Anisotropic Rabi model: lowest level of a sector

A doublet (σz = ±1, σ₊ = σ₋† = |↑⟩⟨↓|) couples to an untruncated oscillator a. In units of a's quantum,
H = a†a + 1.5σz + 0.8(aσ₊ + a†σ₋) + 1.5(a†σ₊ + aσ₋).
Enclose the lowest energy E among the states that H connects to |0,↑⟩ (no quanta).

Bounds are rounded outwards (lower ones down, upper ones up). Gaps, misses and percentage errors come from the printed numbers.

aσ₋ annihilates |0,↑⟩, and a†σ₋ and a†σ₊ alternately generate |0,↑⟩, |1,↓⟩, |2,↑⟩, |3,↓⟩, |4,↑⟩, …. In this chain d(n) = ⟨n|H|n⟩ and β(n) = ⟨n−1|H|n⟩², counting sites from 0.
|2j,↑⟩: d(2j) = 2j + 1.5, β(2j) = 2.25(2j).
|2j+1,↓⟩: d(2j+1) = (2j+1) − 1.5 = 2j − 0.5, β(2j+1) = 0.64(2j+1).
Thus d = 1.5, −0.5, 3.5, 1.5, 5.5, 3.5, 7.5, 5.5, … and β = 0, 0.64, 4.5, 1.92, 9, 3.2, 13.5, 4.48, ….

For any weight q > 0, a link can lower the energy by at most qψ(n)² + (β/q)ψ(n−1)², by a completed square. So H ≥ diag R, with R(n) = d(n) − q(n) − β(n+1)/q(n+1) and q(0) = 0. The weights q(2j) = 2j and q(2j+1) = 0.16(2j+1) give
R(2j) = 2j + 1.5 − 2j − 4 = −2.5,
R(2j+1) = 2j − 0.5 − 0.16(2j+1) − 2.25 = 1.68j − 2.91.
So R = −2.5, −2.91, −2.5, −1.23, −2.5, … and E ≥ R(1) = −2.91.

Now keep sites 0 to 8 exact. For the tail, q(2j) = 0.9(2j) and q(2j+1) = 0.5(2j+1) give
R(2j) = 2j + 1.5 − 0.9(2j) − 1.28 = 0.2j + 0.22,
R(2j+1) = 2j − 0.5 − 0.5(2j+1) − 2.5 = j − 3.5.
Beyond site 8, R(n) ≥ R(9) = 0.5 ≥ x = −1.763, so there the pivots of H − x, eliminated inwards by p(n) = d(n) − x − β(n+1)/p(n+1), are at least q(n). From q(9) = 4.5, rounding down:
p(8): 11.263 − 5.76/4.5 → 9.983
p(7): 7.263 − 18/9.983 → 5.459
p(6): 9.263 − 4.48/5.459 → 8.442
p(5): 5.263 − 13.5/8.442 → 3.663
p(4): 7.263 − 3.2/3.663 → 6.389
p(3): 3.263 − 9/6.389 → 1.854
p(2): 5.263 − 1.92/1.854 → 4.227
p(1): 1.263 − 4.5/4.227 → 0.198
p(0): 3.263 − 0.64/0.198 → 0.03
All are positive, so E ≥ −1.763. The state ψ = (12, −50, 25, −19, 9, −4, 2, −1) has Σψ² = 3732 and Σdψ² = 216 − 1250 + 2187.5 + 541.5 + 445.5 + 56 + 30 + 5.5 = 2232, and the links subtract 2(600√0.64 + 1250√4.5 + 475√1.92 + 171√9 + 36√3.2 + 8√13.5 + 2√4.48) ≥ 8801.7, so ⟨H⟩ ≤ (2232 − 8801.7)/3732 ≤ −1.76.

The coupling lowers the level by S = d(1) − E ≈ 1.26. Each row is a separate certificate, whose pivots keep more digits than the worked ones.
last site kept | lower (pivots) | upper (chain cut there) | gap/S | time
1 | −3.14 | −0.78 | 1.9 | 3 ms
2 | −2.50 (tail) | −1.59 | 0.72 | 3 ms
4 | −1.771 | −1.746 | 0.020 | 3 ms
6 | −1.7619 | −1.7606 | 0.0010 | 3 ms
9 | −1.7613532 | −1.7613480 | 4.1e-6 | 4 ms
11 | −1.761351366 | −1.761351306 | 4.8e-8 | 3 ms
(tail): set by the least R further out.

The bound −2.91 misses by 91% of S, of which 24% is ⟨R⟩ − R(1) and 76% the dropped squares. Uncertified, ⟨a†a⟩ ≈ 1.41 and ⟨σz⟩ ≈ −0.538.

Second-order perturbation theory about site 1 gives −0.5 − 0.64/2 − 4.5/4 ≈ −1.945, which is too low by 15% of S. Without the even links (rotating-wave approximation) the lowest level is in the pair |0,↑⟩, |1,↓⟩, at 0.5 − √(1² + 0.64) ≈ −0.7806, which is too high by 78% of S.

With the couplings scaled by λ, new round weights, and the miss and S taken from each row's upper bound:
λ | bound from the least R | E | its miss/S
0.25 | −0.7075 | [−0.5890, −0.5889] | 133%
0.5 | −1.125 | [−0.843, −0.842] | 83%
1.5 | −6.33 | [−3.25, −3.24] | 113%
2 | −9.75 | [−5.46, −5.45] | 87%
3 | −21.05 | [−11.99, −11.98] | 79%